Casimir inequalities for a spin-(2, 1) Heisenberg strip with two sites, one triangle and one square per cell

Each cell n ∈ ℤ has spins aₙ and bₙ of lengths 2 and 1 (ħ = 1), and

H = Σₙ [aₙ·bₙ + bₙ·aₙ₊₂ + aₙ·aₙ₊₁ + bₙ·bₙ₊₂].

Bound the ground-state energy per cell, e, in exact rationals by adding angular momenta.

Bounds and percentage ranges are rounded outwards (lower ends down, upper ends up), but a fraction's decimal after ≈ is rounded to the nearest. The gap and percentages come from the printed bounds.

Averaged over n, let x = ⟨aₙ·bₙ + bₙ·aₙ₊₂⟩/2, y = ⟨aₙ·aₙ₊₁⟩ and z = ⟨bₙ·bₙ₊₂⟩, so that e = 2x + y + z. A block here is two groups of spins, with one coupling inside each and one between them. The pairs in a group of total length A add up to [A(A + 1) − Σs(s + 1)]/2, and groups of lengths A ≥ B have a scalar product in [−B(A + 1), AB]. A block's lowest level, averaged over its images under the lattice's symmetries, is a linear inequality on the means, and a linear program combines these.

Single bonds give x ≥ −3, y ≥ −6 and z ≥ −2, so e ≥ −6 − 6 − 2 = −14.

Blocks of three spins:
- b₁·(a₁ + a₃) ≥ −1×(4 + 1), so x ≥ −5/2 (the last optimum had −3).
- With b₁ + b₃ of length 0, 1 or 2, 2 a₃·(b₁ + b₃) + 3 b₁·b₃ is at least 0 − 6 = −6, −6 − 3 = −9 or −12 + 3 = −9, so 4x + 3z ≥ −9 (was −18).
- a₂·(a₁ + a₃) ≥ −2×(4 + 1), so y ≥ −5 (was −6).
Then e = (2/3)x + (1/3)(4x + 3z) + y ≥ −5/3 − 3 − 5 = −29/3 ≈ −9.6667. An optimal point is x = −5/2, y = −5, z = 1/3.

Blocks of four spins:
- a₂·(a₁ + b₂ + a₃) ≥ −2×(5 + 1), so x + 2y ≥ −12 (was −25/2).
Then e = (1/6)x + (1/2)(x + 2y) + (1/3)(4x + 3z) ≥ −5/12 − 6 − 3 = −113/12 ≈ −9.4167. An optimal point is x = −5/2, y = −19/4, z = 1/3.

Blocks of five spins:
- a₃·(b₁ + a₂ + b₃ + a₄) ≥ −2×(6 + 1), so x + y ≥ −7 (was −29/4).
Then e = (1/3)(x + y) + (1/3)(x + 2y) + (1/3)(4x + 3z) ≥ −7/3 − 4 − 3 = −28/3 ≈ −9.3333. An optimal point is x = −2, y = −5, z = −1/3. Such blocks of six gain nothing in x, y and z alone.

Bring in the uncoupled p = ⟨bₙ·aₙ₊₁⟩ and q = ⟨aₙ·bₙ₊₁ + bₙ·aₙ₊₃⟩/2, which must cancel in the end:
- With b₁ + a₂ + b₃ of length 0, 1, 2, 3 or 4, 2 a₃·(b₁ + a₂ + b₃) + b₁·a₂ + b₁·b₃ + a₂·b₃ is at least −5, −10, −14, −15 or −15, so 4x + 2y + z + p + q ≥ −15.
- With b₁ + b₃ of length 0, 1 or 2, −a₂·(b₁ + b₃) + b₁·b₃ is at least 0 − 2 = −2, −2 − 1 = −3 or −4 + 1 = −3, so z − p − q ≥ −3.
Then e = (1/2)(4x + 2y + z + p + q) + (1/2)(z − p − q) ≥ −15/2 − 3/2 = −9. An optimal point is x = −7/4, y = −5, z = −1/2, p = 11/10, q = 7/5.

Bring in the uncoupled r = ⟨aₙ·aₙ₊₂⟩ and t = ⟨aₙ·bₙ₊₂ + bₙ·aₙ₊₄⟩/2, which must cancel in the end:
- With b₁ + a₂ + b₃ + a₄ of length 0, 1, 2, 3, 4, 5 or 6, 3 a₃·(b₁ + a₂ + b₃ + a₄) + b₁·a₂ + b₁·b₃ + b₁·a₄ + a₂·b₃ + a₂·a₄ + b₃·a₄ is at least −8, −16, −23, −26, −28, −29 or −29, so 6x + 6y + z + 2p + 2q + r ≥ −29.
- With a₁ + a₃ + b₃ of length 0, 1, 2, 3, 4 or 5, 4 b₁·(a₁ + a₃ + b₃) + a₁·a₃ + a₁·b₃ + a₃·b₃ is at least −7, −14, −16, −17, −17 or −16, so 9x + 4z + r + t ≥ −17.
- With b₁ + b₃ of length 0, 1 or 2, 2 (b₁ + b₃)·(a₁ + a₃ + a₅) + 7 b₁·b₃ is at least 0 − 14 = −14, −14 − 7 = −21 or −28 + 7 = −21, so 8x + 7z + 4t ≥ −21.
- With a₃ + b₃ of length 1, 2 or 3, −a₁·(a₃ + b₃) + a₃·b₃ is at least −2 − 3 = −5, −4 − 1 = −5 or −6 + 2 = −4, so x − r − t ≥ −5.
- Of the 15 choices of length for b₁ + b₃ and a₂ + a₄, −5 (b₁ + b₃)·(a₂ + a₄) + 10 b₁·b₃ + a₂·a₄ is least at (0, 0), (1, 4) and (2, 4), the first giving 0 − 20 − 6 = −26, so 10z − 10p − 10q + r ≥ −26.
Then e = (1/6)(6x + 6y + z + 2p + 2q + r) + (1/22)(9x + 4z + r + t) + (1/22)(8x + 7z + 4t) + (5/22)(x − r − t) + (2/11)(z − p − q) + (1/66)(10z − 10p − 10q + r) ≥ −29/6 − 17/22 − 21/22 − 25/22 − 6/11 − 13/33 = −95/11 ≈ −8.6364. An optimal point is x = −27/11, y = −48/11, z = 7/11, p = 98/55, q = 102/55, r = 4, t = −16/11.

All two-group blocks of up to six among nine consecutive spins (ordered a₁, b₁, a₂, …), with 13 unknowns, give e ≥ −8.5951 from 11 inequalities, a separate certificate that is not printed. The uncoupled p, q, r and t were picked with hindsight, by trying subsets of the means in this program's certificate.

From above, take products of blocks in which two groups at full length are coupled to their least total spin. The projection theorem gives the moments, and a bond between blocks has their product. Periods of 1, 2, 3 and 4 cells were searched.
- Single spins, repeated every two cells: point a₁, b₂ up and b₁, a₂ down. Then x = −2, y = −4 and z = 1, so e ≤ −7.
- Pairs: nothing lower was found.
- Up to four spins, repeated every four cells: couple a₂ + a₄ (spin 4) with b₂ to total spin 3, pointing down, so that, for example, ⟨a₂·b₂⟩ = −5/2, ⟨aᶻ₂⟩ = −15/8 and ⟨bᶻ₂⟩ = 3/4; likewise a₃ + a₅ with b₃, pointing up; point b₄ up and b₁ down. Then x = (−4×15/8 − 4×5/2)/8 = −35/16, y = −225/64 and z = 3/4, so e ≤ −457/64 ≈ −7.1406.

Numerically, weighted clusters of 7 spins certify e ≥ −8.415 (0.4 s for the best cluster tried), and a matrix-product state of bond dimension 32 certifies e ≤ −8.167 (1 s). The gap between the rational bounds −8.5951 (from all two-group blocks) and −457/64 is 1.45, about 18% of |e| ≈ 8.167. By the numerical bounds, the rational lower bound's own error is 12 to 30% of that gap.

The matrix-product state has x = −2.3402, y = −4.3433, z = 0.8566, p = 1.9520, q = 1.7033, r = 3.4641 and t = −1.4984 (uncertified). Its excess over −95/11, which includes its own error, is the sum of each inequality's slack times its multiplier:

inequality | slack | multiplier | product
6x + 6y + z + 2p + 2q + r ≥ −29 | 0.5303 | 1/6 | 0.0884
9x + 4z + r + t ≥ −17 | 1.3303 | 1/22 | 0.0605
8x + 7z + 4t ≥ −21 | 2.2810 | 1/22 | 0.1037
x − r − t ≥ −5 | 0.6941 | 5/22 | 0.1578
z − p − q ≥ −3 | 0.2013 | 2/11 | 0.0366
10z − 10p − 10q + r ≥ −26 | 1.4771 | 1/66 | 0.0224

These products, from the rounded means, add up to 0.4694.

With coupling J on the z bonds, e = 2x + y + Jz. Keep to coupled pairs. Other blocks then matter too:
- With b₁ + b₃ of length 0, 1 or 2, a₃·(b₁ + b₃) + 3 b₁·b₃ is at least 0 − 6 = −6, −3 − 3 = −6 or −6 + 3 = −3, so 2x + 3z ≥ −6.
- b₃·(b₁ + b₅) ≥ −1×(2 + 1), so z ≥ −3/2.

J | optimal x, y, z | e ≥
0 to 3/4 | −5/2, −9/2, 1/3 | −19/2 + (1/3)J
3/4 to 3/2 | −2, −5, −1/3 | −9 − (1/3)J
3/2 to 3 | −3/2, −5, −1 | −8 − J
3 to 4 | −3/4, −5, −3/2 | −13/2 − (3/2)J